Random pinning in a harmonic Cairo pentagonal lattice: the zero-point energy

Atoms of mass 1 (A) and 1/4 (B) on the infinite Cairo pentagonal lattice have one displacement x each. An A site (1/3 of all) has 4 AB bonds, and a B site has 2 AB bonds and 1 BB bond. A bond costs ½K(x_i − x_j)², with K = 1 (AB) and 2 (BB), and each B site has a tether x². Independently, with probability 1/4, each tether has its stiffness multiplied by 16.
Bound the quantum ground-state energy per atom, e, with ħ = 1.

Bounds and ranges, including those in percent, are rounded outwards (lower ends down, upper ends up). Gaps and other percentages come from the printed bounds.

Let ξ = 1 or 16 be the factor on a tether's stiffness, so that ξ_k = ⟨ξᵏ⟩ = 19/4, 259/4, 4099/4, 65539/4. With D the force-constant matrix in mass-weighted coordinates, e = ½ tr √D per atom. This is 1.919023 to 1.919024 if every ξ = 1, and 4.327768 to 4.327769 if every ξ = 16. It is jointly concave in the ξ's and, as a trace norm, jointly convex in their square roots. By Jensen's inequality, the uniform crystal with ξ = 19/4 gives e ≤ 2.766, and that with ξ = 49/16 = ⟨√ξ⟩² gives e ≥ 2.430. Raising one ξ lowers D^(−1/2), and with it the slope of e in any other, so e is also concave in the probability. Two pure domains thus give e ≥ 3/4 × 1.919023 + 1/4 × 4.327768 ≥ 2.521.

At most μ₀ = 1 mode per atom can have ω > 0. The moments μ_k = tr Dᵏ per atom are sums over closed walks on the atoms. Staying has the weight 4/m on A and (4 + 2ξ)/m on B, and stepping along a bond −K/m. Using one tether j times brings a factor ξ_j:
μ₁ = 12 + (16/3)ξ₁ = 112/3
μ₂ = 688/3 + (512/3)ξ₁ + (128/3)ξ₂ = 11408/3
μ₃ = 5120 + 5248ξ₁ + 2048ξ₂ + (1024/3)ξ₃ = 1537312/3
μ₄ = 362368/3 + (477184/3)ξ₁ + 77824ξ₂ + (16384/3)ξ₁² + (65536/3)ξ₃ + (8192/3)ξ₄ = 73165952

Now 2e sums ω over the modes, and μ_k sums ω²ᵏ. By Hölder's inequality, e ≤ ½√(μ₀μ₁) ≤ 3.0551 and e ≥ ½√(μ₁³/μ₂) ≥ 1.8495. Polynomials that are nonnegative for ω ≥ 0 and have no odd power beyond ω, summed over the modes, do better:
(ω − 4)²(ω − 12)²(ω² + 32ω + 304) = ω⁶ − 368ω⁴ + 60160ω² − 393216ω + 700416 ≥ 0, so 786432e ≤ 700416μ₀ + 60160μ₁ − 368μ₂ + μ₃, or e ≤ 2.6188.
ω(ω − 5)²(ω − 12)²(349ω³ + 11866ω² + 139141ω + 589560) = 349ω⁸ − 121562ω⁶ + 13913389ω⁴ − 701794800ω² + 2122416000ω ≥ 0, so 4244832000e ≥ 701794800μ₁ − 13913389μ₂ + 121562μ₃ − 349μ₄, or e ≥ 2.3676.

Such polynomials with n double roots need the moments up to μ_2n, and the best roots are Gauss nodes. The moments are exact, from an expansion in the fluctuations of ξ with the listed number of terms.
n | μ_2n/μ_(2n−1) | terms | e ≥ | e ≤ | gap/upper bound | seconds from n − 1 to n
2 | 143 | 34 | 2.369 | 2.616 | 9.4% | 0.002
3 | 145 | 92 | 2.412 | 2.544 | 5.2% | 0.002
4 | 145 | 234 | 2.472 | 2.533 | 2.4% | 0.004
5 | 145 | 580 | 2.493 | 2.526 | 1.3% | 0.006
6 | 146 | 1404 | 2.5196 | 2.5250 | 0.21% | 0.008
8 | 146 | 7838 | 2.52403 | 2.52452 | 0.019% | 0.04
10 | 146 | 41953 | 2.524463 | 2.524503 | 0.0016% | 0.2
12 | 147 | 219423 | 2.524490 | 2.524502 | 0.00048% | 2
13 | 147 | 498516 | 2.524492 | 2.524502 | 0.00040% | 4
In all, 2.524492 ≤ e ≤ 2.524502.

The random mixture lies 0.130% to 0.131% above two pure domains. At other probabilities, with n = 14:
probability | μ₁ | μ₂ | e ≥ | e ≤ | excess over domains
0.1 | 76/3 | 5360/3 | 2.161485 | 2.161488 | 0.073% to 0.074%
0.5 | 172/3 | 21488/3 | 3.127745 | 3.127747 | 0.139% to 0.140%
0.75 | 232/3 | 31568/3 | 3.728819 | 3.728820 | 0.086% to 0.087%
0.9 | 268/3 | 37616/3 | 4.088441 | 4.088442 | 0.037% to 0.038%